Quenched free energy of a disordered monomer–dimer gas on a ladder

Dimers cover bonds of an infinite two-leg ladder without sharing sites. A step adds a rung, with weight u for a dimer on it, and x for each dimer from it to the next rung. Steps are independently of type A with u = 2, B with u = 3 or C with u = 4, with probabilities 1/2, 1/4 and 1/4, and x = 2 throughout. Bound γ = lim ⟨ln Z⟩/N = −βf per step.

Bounds are rounded outwards (lower ones down, upper ones up), and the gaps between them come from the printed numbers.

The state is the number of dimers that reach forward, 0, 1 or 2. From the old state (row) to the new (column), the transfer matrices are A = [3 4 4; 1 2 0; 1 0 0], B = [4 4 4; 1 2 0; 1 0 0] and C = [5 4 4; 1 2 0; 1 0 0].

By Jensen, averaging Z itself bounds γ from above: (1/2)A + (1/4)B + (1/4)C = [15 16 16; 4 8 0; 4 0 0]/4 has the characteristic polynomial 4λ³ − 23λ² − 2λ + 32 and top eigenvalue 5.5829, so γ ≤ 1.7198. Multiplying each type's matrix by some c > 0 only adds ⟨ln c⟩ to γ, but can improve this annealed bound (Morita). Annealing shifts the types' frequencies to 0.453, 0.258 and 0.289, and c = (9, 8, 7) counters that. It gives [121 132 132; 33 66 0; 33 0 0]/4, with eigenvalue 45.5835, and subtracting (1/2) ln 9 + (1/4) ln 8 + (1/4) ln 7 leaves γ ≤ 1.7146. Such weights on runs of 2 and 3 steps give 1.7145603 and 1.7145602. From below, ln Z is convex in the entries' logarithms, so each entry may be replaced by its geometric mean: [3.6628 4 4; 1 2 0; 1 0 0] has eigenvalue 5.5226, and γ ≥ 1.7088.

End the product of matrices with the column e = (4, 1, 1), which doesn't change γ. A step M after the k steps W multiplies Z by a weighted mean of the ratios of WMe's components to We's, whatever came earlier. So the mean logarithms of the least and greatest ratio bound γ.
k = 0: Ae = (20, 6, 4): 4 to 6; Be = (24, 6, 4): 4 to 6; Ce = (28, 6, 4): 4 to 7. So ln 4 ≤ γ ≤ (3/4) ln 6 + (1/4) ln 7, or 1.386 ≤ γ ≤ 1.831.
k = 1: AAe = (100, 32, 20): 5 to 16/3; ABe = (112, 36, 24): 28/5 to 6; ACe = (124, 40, 28): 31/5 to 7; BAe = (120, 32, 20): 5 to 16/3; BBe = (136, 36, 24): 17/3 to 6; BCe = (152, 40, 28): 19/3 to 7; CAe = (140, 32, 20): 5 to 16/3; CBe = (160, 36, 24): 40/7 to 6; CCe = (180, 40, 28): 45/7 to 7. So 1.697 ≤ γ ≤ 1.772.
k = 2: AAAe = (508, 164, 100): 5 to 41/8; AABe = (576, 184, 112): 28/5 to 144/25; AACe = (644, 204, 124): 31/5 to 161/25; ABAe = (568, 184, 120): 5 to 46/9; ABBe = (648, 208, 136): 17/3 to 81/14; ABCe = (728, 232, 152): 19/3 to 13/2; ACAe = (628, 204, 140): 5 to 51/10; ACBe = (720, 232, 160): 40/7 to 180/31; ACCe = (812, 260, 180): 45/7 to 203/31; BAAe = (608, 164, 100): 5 to 41/8; BABe = (688, 184, 112): 28/5 to 23/4; BACe = (768, 204, 124): 31/5 to 32/5; BBAe = (688, 184, 120): 5 to 46/9; BBBe = (784, 208, 136): 17/3 to 52/9; BBCe = (880, 232, 152): 19/3 to 110/17; BCAe = (768, 204, 140): 5 to 51/10; BCBe = (880, 232, 160): 40/7 to 29/5; BCCe = (992, 260, 180): 45/7 to 124/19; CAAe = (708, 164, 100): 5 to 41/8; CABe = (800, 184, 112): 28/5 to 23/4; CACe = (892, 204, 124): 31/5 to 51/8; CBAe = (808, 184, 120): 5 to 46/9; CBBe = (920, 208, 136): 17/3 to 52/9; CBCe = (1032, 232, 152): 19/3 to 129/20; CCAe = (908, 204, 140): 5 to 51/10; CCBe = (1040, 232, 160): 40/7 to 29/5; CCCe = (1172, 260, 180): 45/7 to 293/45. So 1.697 ≤ γ ≤ 1.721.

Gaps are relative to the plain annealed bound's excess over the last row's midpoint, 0.0052.
k | sequences | γ ≥ | γ ≤ | gap | time
2 | 27 | 1.697 | 1.721 | 462% | <0.01 s
3 | 81 | 1.7135 | 1.7174 | 75% | <0.01 s
4 | 243 | 1.7137 | 1.7149 | 23% | <0.01 s
5 | 729 | 1.71450 | 1.71470 | 3.8% | <0.01 s
6 | 2,187 | 1.714521 | 1.714579 | 1.1% | 0.01 s
7 | 6,561 | 1.7145571 | 1.7145669 | 0.19% | 0.05 s
8 | 19,683 | 1.7145583 | 1.7145612 | 0.056% | 0.1 s
10 | 177,147 | 1.71456008 | 1.71456023 | 0.0029% | 1 s

The periodic chain ABCA = [596 768 528; 190 248 168; 124 160 112] grows at 1.7146 per step, above γ. Long pure stretches, with eigenvalues 5.0839, 5.7588 and 6.5033, give 1.7188, above γ.